Bose–Bose mixture on the rhombic chain at filling 1/2 + 1/2

Each site of the infinite rhombic chain (each hub A is linked to the next through two B sites in parallel) holds any number of bosons a and b, with n = n_a + n_b. An A site (1/3 of all) has 4 neighbours, and a B site has 2 neighbours.
H = −Σ_⟨ij⟩ K_ij + Σ u_i, with K_ij = a_i†a_j + b_i†b_j + h.c. and u = 8n_a(n_a − 1) + 8n_b(n_b − 1) + 12n_a n_b.
Bound e, the lowest energy per site at mean density ⟨n_a⟩ = 1/2 and ⟨n_b⟩ = 1/2.

Bounds and percentage ranges are rounded outwards (lower ends down, upper ends up). Gaps and other percentages come from the printed numbers.

Anderson's bound writes H as a sum of overlapping cluster Hamiltonians h, each at least its lowest level. A chemical potential handles the density: replacing u by v = u − 6n shifts e by −6. Each h conserves N = Σ n, so small N can be diagonalized (levels at or near the minimum are rounded down, to certified floors). For the tail of large N, h is bounded by a sum of one-site floors, since ±K_ij ≤ n_i + n_j, and minimizing over the composition gives u ≥ 7n² − 8n.
A bond, from A to B, has h = −K₁₂ + ¼v₁ + ½v₂. On |0, ab⟩, |b, a⟩, |a, b⟩, |ab, 0⟩ it is [0, −1, −1, 0; −1, −9/2, 0, −1; −1, 0, −9/2, −1; 0, −1, −1, 0]. For N = 0…3 the lowest levels, with their (N_a, N_b), are 0, −3.5 (1, 0), −5.2604 (1, 1), −4.329 (2, 1). For whole n the floor is 1.75n² − 4.5n ≥ 3n − 8 on A and 3.5n² − 8n ≥ 3n − 8 on B, so h ≥ 3N − 16, which is at least −4 from N = 4 on. So e ≥ 6 + 4/3 × (−5.2604) ≥ −1.014.

For the star of bonds around an A site, let h be 0.92u − 4.07n at the centre, plus the mean of 1.16u − 3.24n − 3K over its 4 neighbours. For N = 0…8 the lowest levels, with their (N_a, N_b), are 0, −4.655 (1, 0), −6.241 (1, 1), −7.366 (2, 1), −8.183 (2, 2), −8.5437 (3, 2), −6.885 (3, 3), −4.595 (4, 3), −1.912 (4, 4). For whole n the floor is 6.44n² − 14.43n ≥ 3n − 10.99 on the centre and 2.03n² − 3.88n ≥ 3n − 5.64 on each of 4 tips, so h ≥ 3N − 33.55, which is at least −6.55 from N = 9 on.
For the star of bonds around a B site, let h be 0.42u − 2.35n at the centre, plus the mean of 0.04u + 0.05n − 0.5K over its 2 neighbours. For N = 0…7 the lowest levels, with their (N_a, N_b), are 0, −2.402 (1, 0), −2.506 (1, 1), −2.5106 (2, 1), −2.366 (2, 2), −2.096 (3, 2), −1.686 (3, 3), −1.131 (4, 3). For whole n the floor is 2.94n² − 6.21n ≥ 0.585n − 3.855 on the centre and 0.14n² − 0.385n ≥ 0.585n − 1.65 on each of 2 tips, so h ≥ 0.585N − 7.155, which is at least −2.475 from N = 8 on.
The stars add up to H with u replaced by u − 3.97n, so e ≥ 3.97 + 1/3 × (−8.5437) + 2/3 × (−2.5106) ≥ −0.552.

Trial states bound e from above. The best Gutzwiller product of one-site states that was found has probabilities P(0), P(1), … ≈ 0.064, 0.870, 0.066, <0.001, … with |⟨a⟩| = 0.41 and |⟨b⟩| = 0.41 on A, and 0.036, 0.929, 0.035, <0.001, … with |⟨a⟩| = 0.31 and |⟨b⟩| = 0.31 on B. From its unrounded amplitudes, on-site energy 0.6043 and hopping −0.6698 give e ≤ −0.065. Products of clusters of 2 and 1 sites, holding 1/4 of the bonds, give −0.126. A pair gas starts from n = 1 everywhere, each boson in the same superposition, with energy 0. Exciting a bond to the normalized first-order correction to its two sites costs Δ = 13.44, with matrix element τ = 1.4√2. Let ψ be the square root of a distribution that excites disjoint bonds with weight y² each, y = 0.13. As ψ ≥ 0 and no off-diagonal element of H is positive, other hops can be dropped, and a bond that is excited with probability w adds at most w(Δ − 2τ/y). The monomer–dimer recursion gives w ≥ 0.01559. With 4/3 bonds per site that adds at most −0.353, so e ≤ −0.353. Matrix-product states of bond dimension 2, 4, 8 and 12 give −0.202, −0.388, −0.414 and −0.417.

In the table, a cluster's bonds first have equal weights within a class, each with its share of its ends. Then each u, n_a, n_b and bond gets its own weight. The chemical potential is optimized for every entry. Sectors up to the listed N (lower for a row's smaller clusters) are certified one by one, on symmetric states, which hold the lowest level by Perron–Frobenius. Gaps from the reweighted bounds to −0.417 are relative to T = 0.883, the size of the hopping energy in the matrix-product state.
clusters | sites | N ≤ | states in the largest sector | e ≥ (equal) | e ≥ (reweighted) | gap | seconds
bonds | 2 | 18 | 100 | −1.014 | −1.014 | 68% | 1
pairs of adjacent bonds | 3, 3 | 7 | 78 | −0.720 | −0.662 | 28% | 1
4-rings | 4 | 8 | 349 | −0.591 | −0.591 | 20% | 0.8
stars | 5, 3 | 10 | 983 | −0.598 | −0.552 | 15% | 3

Once averaged over the lattice's symmetries, a state has the same ⟨n⟩, ⟨u⟩ and ⟨K⟩ throughout each class, and reweighting exploits that. The optimum of the equally weighted stars has these uncertified averages:
part | averages | its best share of the class's u or K
α: 1 A site of degree 4 | ⟨n⟩ = 1.01, ⟨u⟩ = 1.08 | 0.92
β: 4 B sites of degree 1 | ⟨n⟩ = 1.00, ⟨u⟩ = 0.37 | 0.58
4 bonds α–β | ⟨K⟩ = 0.87 | 0.75
γ: 1 B site of degree 2 | ⟨n⟩ = 0.99, ⟨u⟩ = 0.67 | 0.42
δ: 2 A sites of degree 1 | ⟨n⟩ = 1.00, ⟨u⟩ = 0.58 | 0.08
2 bonds γ–δ | ⟨K⟩ = 1.00 | 0.25
After reweighting, ⟨u⟩ = 0.96 on A sites, ⟨u⟩ = 0.46 on B sites and ⟨K⟩ = 0.88 on bonds. Leaving the weights of n, of u or of the bonds unoptimized gives −0.571, −0.594 or −0.553. With all weights free, also making equivalent sites agree on every P(n) up to n = 4 gives −0.550. Thus −0.550 ≤ e ≤ −0.417, and the Gutzwiller bound is too high by 39% to 55% of T.

With the hopping scaled by s, using reweighted stars:
s | e ≥ | Gutzwiller e ≤
1/4 | −0.029 (limited by the tail) | 0.000
1/2 | −0.123 | 0.000
3/4 | −0.297 | 0.000
5/4 | −0.881 | −0.306
3/2 | −1.270 | −0.653
2 | −2.200 | −1.532
As e is concave in s, the true hopping energy at s = 1 is at least (−1.27 + 0.417)/0.5 = −1.706 and at most (−0.417 + 0.123)/0.5 = −0.588.